Frustrating spins 1/2 on a polyhedron of 12 triangles and 1 hexagon

All 10 sites have spin s = 1/2. H = Σ J Sᵢ·Sⱼ over 21 bonds:
J = 1 on 1–2, 2–3, 2–8, 3–5, 3–9, 4–5, 5–6, 6–9, 6–10, 7–10, 8–9, 8–10
J = x on 1–3, 1–8, 2–9, 3–4, 4–6, 5–9, 6–7, 7–8, 9–10
As x rises from 0, bound the first point x* at which the ground state's total spin changes.

Bounds are rounded outwards (lower ones down, upper ones up), and the intercepts and slopes of the states' lines are rounded up. Percentages come from the printed bounds.

Write H = A + xB. For x ≤ 0, Lieb–Mattis applies to the sublattices {1,3,4,6,7,8} and {2,5,9,10}, of spins 6×1/2 = 3 and 4×1/2 = 2, so S = 1. Let E be the lowest energy with S = 1, and F that of the other 5 sectors. Certified diagonalization (<0.1 s) gives, at x = 0:
S | multiplets | energy ≥ | slope ⟨B⟩ ≤
0 | 42 | −4.331 | 1.089
1 | 90 | −4.720 | 1.833
2 | 75 | −3.658 | 1.712
3 | 35 | −2.126 | 1.663
4 | 9 | 0.145 | 1.897
The one sector left out has energy ≥ 2.999.

Split B into solvable pieces, with S(…) summing spins:
  S₉·S(2,5,10) ≥ −(1/2)×(3/2 + 1) = −1.25
  S₃·S(1,4) ≥ −(1/2)×(1 + 1) = −1; likewise S₆·S(4,7) and S₈·S(1,7)
So B ≥ −1.25 − 3×1 = −4.25. By Weyl, F ≥ −4.331 − 4.25x while E's state at x = 0 gives E ≤ −4.719 + 1.833x, so x* ≥ 0.388/6.083 ≥ 0.0637.

E and F are concave, so they lie above their chords and below their states' lines ⟨A⟩ + x⟨B⟩. The spin holds while one of E's lines is under F's chords, and has changed once one of F's lines is under E's chords. A coarse scan first finds the spin changed at x = 1, so start there.
x = 1: E ≥ −4.575 with line −1.402 − 3.171x, and F ≥ −4.702 (S = 0) with line −1.904 − 2.796x.
  −4.719 + 1.833x minus F's chord is −0.388 at 0 and 1.816 at 1, so x* ≥ 1×0.388/2.204 ≥ 0.17.
  −1.904 − 2.796x minus E's chord is 2.816 at 0 and −0.125 at 1, so x* ≤ 1×2.816/2.941 ≤ 0.96.
x = 0.5: E ≥ −3.945 with line −4.454 + 1.02x, and F ≥ −3.928 (S = 0) with line −4.091 + 0.329x.
  [0, 0.5] is safe: at worst, at 0.5, −3.944 < −3.928.
  −4.454 + 1.02x minus F's chord is −0.016 at 0.5 and 1.268 at 1, so x* ≥ 0.5 + 0.5×0.016/1.284 ≥ 0.50.
  −1.904 − 2.796x minus E's chord is 0.643 at 0.5 and −0.125 at 1, so x* ≤ 0.5 + 0.5×0.643/0.768 ≤ 0.92.
x = 0.7: E ≥ −3.88 with line −3.328 − 0.788x, and F ≥ −3.99 (S = 0) with line −2.738 − 1.787x.
  −4.454 + 1.02x minus F's chord is −0.016 at 0.5 and 0.25 at 0.7, so x* ≥ 0.5 + 0.2×0.016/0.266 ≥ 0.51.
  −2.738 − 1.787x minus E's chord is 0.3135 at 0.5 and −0.1089 at 0.7, so x* ≤ 0.5 + 0.2×0.3135/0.4224 ≤ 0.65.
x = 0.6: E ≥ −3.869 with line −4.128 + 0.434x, and F ≥ −3.915 (S = 0) with line −3.858 − 0.093x.
  −4.454 + 1.02x minus F's chord is −0.016 at 0.5 and 0.073 at 0.6, so x* ≥ 0.5 + 0.1×0.016/0.089 ≥ 0.517.
  −4.091 + 0.329x minus E's chord is 0.0185 at 0.5 and −0.0246 at 0.6, so x* ≤ 0.5 + 0.1×0.0185/0.0431 ≤ 0.543.
x = 0.53: E ≥ −3.9161 with line −4.3845 + 0.8841x, and F ≥ −3.9191 (S = 0) with line −4.0363 + 0.2214x.
  −4.3845 + 0.8841x minus F's chord is −0.01445 at 0.5 and 0.003173 at 0.53, so x* ≥ 0.5 + 0.03×0.01445/0.017623 ≥ 0.5245.
  −4.0363 + 0.2214x minus E's chord is 0.0194 at 0.5 and −0.002858 at 0.53, so x* ≤ 0.5 + 0.03×0.0194/0.022258 ≤ 0.5262.

So 0.5245 ≤ x* ≤ 0.5262. The width is 0.32% of the lower end, and Weyl's bound reached 12% of that end. To first order in x, S = 0 would cross at (−4.331 + 4.72)/(1.833 − 1.089) ≈ 0.523. Classical spins start to cant near 0.305. Further diagonalization finds a ground state with S = 0 at x = 0.528 and 1; S = 1 at x = 1.5, 2, 3, 5 and 10.